Zero-point isotope shift between ¹²¹Sb¹³⁰Te and ¹²³Sb¹³⁰Te

The ²Π state of ¹²¹Sb¹³⁰Te, not rotating and with electron spin ignored, is modelled in cm⁻¹ on the whole line by

H = −0.605695 d²/dx² + V, V = 25110y² + 1200y³ − 1300y⁴ − 1300y⁵, y = 1 − e⁻ˣ < 1.

Here x = 1.5(r − 2.574) for a bond length r in Å, and the reduced mass 62.62173 u gives the kinetic coefficient K = 0.605695. V was fitted to CCSD(T)/def2-TZVPP energies from 2.34 to 2.86 Å (rms error 1 cm⁻¹ about its unrounded minimum) and made to keep a single well outside that range; the rounded numbers define H.

For ¹²³Sb¹³⁰Te (reduced mass 63.15413 u) V is the same and K = 0.6005888. With E(K) the lowest eigenvalue, bound Δ = E(0.605695) − E(0.6005888), and the rms spread of r in ¹²¹Sb¹³⁰Te. All claims are about this model, not about experiment.

Bounds, including derived ones and any figure marked "at least", are rounded outwards (lower ones down, upper ones up). Percentages of Δ come from the printed bounds, and ⟨V⟩ is the printed upper bound less the kinetic energy.

Sturm's theorem gives V ≥ 23710y², a Morse curve, so at each K used below

E(K) ≥ √(23710K) − K/4.

This is 119.68 for ¹²¹Sb¹³⁰Te and 119.18 for ¹²³Sb¹³⁰Te. The state exp(−px − be⁻ˣ) has kinetic energy Kp/2. For ¹²¹Sb¹³⁰Te, p = 203.04 and b = 203.5 give 61.490156 and ⟨V⟩ ≈ 61.666293, so E ≤ 123.156449, with energy variance 0.1312. For ¹²³Sb¹³⁰Te, p = 203.94 and b = 204.4 give 61.242040 and ⟨V⟩ ≈ 61.394895, so E ≤ 122.636935, with energy variance 0.1308. From V ≥ 23700y², the next levels are at least 358 and 356.5. Temple's inequality subtracts 0.1312/234.84 and 0.1308/233.86, leaving the lower bounds 123.155889 and 122.636374.

Subtracting gives −3.0 ≤ Δ ≤ 4.0 with the Morse bound, which does not even fix the sign. But H is linear in K, so E(K) is concave, and the slope Δ/0.0051062 lies between those of chords reaching a distance h further out on either side, to fictitious masses. Errors in E are then multiplied by 0.0051062/h, while curvature costs more as h grows. With h = 0.3, the Morse formula gives E(0.905695) ≥ 146.31 and E(0.3005888) ≥ 84.34, so

(146.31 − 123.156449)/0.3 ≤ Δ/0.0051062 ≤ (122.636935 − 84.34)/0.3, or 0.39 ≤ Δ ≤ 0.66.

The table repeats this with three grades of bound on E, each also calculated at the fictitious masses. The last multiplies the trial state by a sextic in y (5 ms per mass), which gives [123.1562668, 123.1562669] and [122.6367532, 122.6367533] for the two real ones.

Δ from | Morse | Temple | Temple, 7 functions
subtraction | [−3.0, 4.0] | [0.5189, 0.5201] | [0.5195135, 0.5195137]
h = 0.3 | [0.39, 0.66] | [0.46, 0.62] | [0.46, 0.62]
h = 0.09 | [0.28, 0.73] | [0.500, 0.542] | [0.500, 0.542]
h = 0.02 | [−0.4, 1.4] | [0.514, 0.526] | [0.514, 0.526]
h = 0.006 | [−2.5, 3.5] | [0.5166, 0.5224] | [0.5171, 0.5220]
h = 0.001 | [−18, 19] | [0.5153, 0.5238] | [0.5181, 0.5209]

With the Morse bound, chords at h = 0.3 narrow the width from 1350% of Δ to 52%. With Temple's, subtraction (0.23% of Δ) beats the best chords (1.1%, at h = 0.006). With 7 functions, subtraction (3.8×10⁻⁵% of Δ) beats the best chords (0.54%, at h = 0.001). The table's best ends give 0.5195135 ≤ Δ ≤ 0.5195137 cm⁻¹. The harmonic rule √25110·(√0.605695 − √0.6005888) = 0.520934 is too high by at least 0.0014; less the Morse term 0.0051062/4 it is 0.519657, too high by at least 0.00014.

The slope dE/dK is ⟨−d²/dx²⟩. Chords to K = 0.605695 ± 0.0006, with 11 functions, put it between 101.501 and 101.552, so Heisenberg's inequality gives Var x ≥ 1/(4·101.552). In the other direction, the sum rule Σₙ(Eₙ − E₀)|x₀ₙ|² = 0.605695 gives Var x ≤ 0.605695/(E₁ − E₀). From V ≥ 23700y², E₂ ≥ 595, and Lehmann's method with 10 functions proves E₁ − E₀ ≥ 245.425. Dividing by the scale 1.5 Å⁻¹, the rms spread of r in ¹²¹Sb¹³⁰Te lies in [3.3077, 3.3119] pm. A grid solution has 3.3100 pm, with 0.22% of the sum rule beyond n = 1 (both uncertified). The harmonic value 3.30366 pm is too low by at least 0.0040 pm.

Gaps and ratios use the printed bounds unless stated. Intermediate decimals and uncertified values are each rounded from full precision.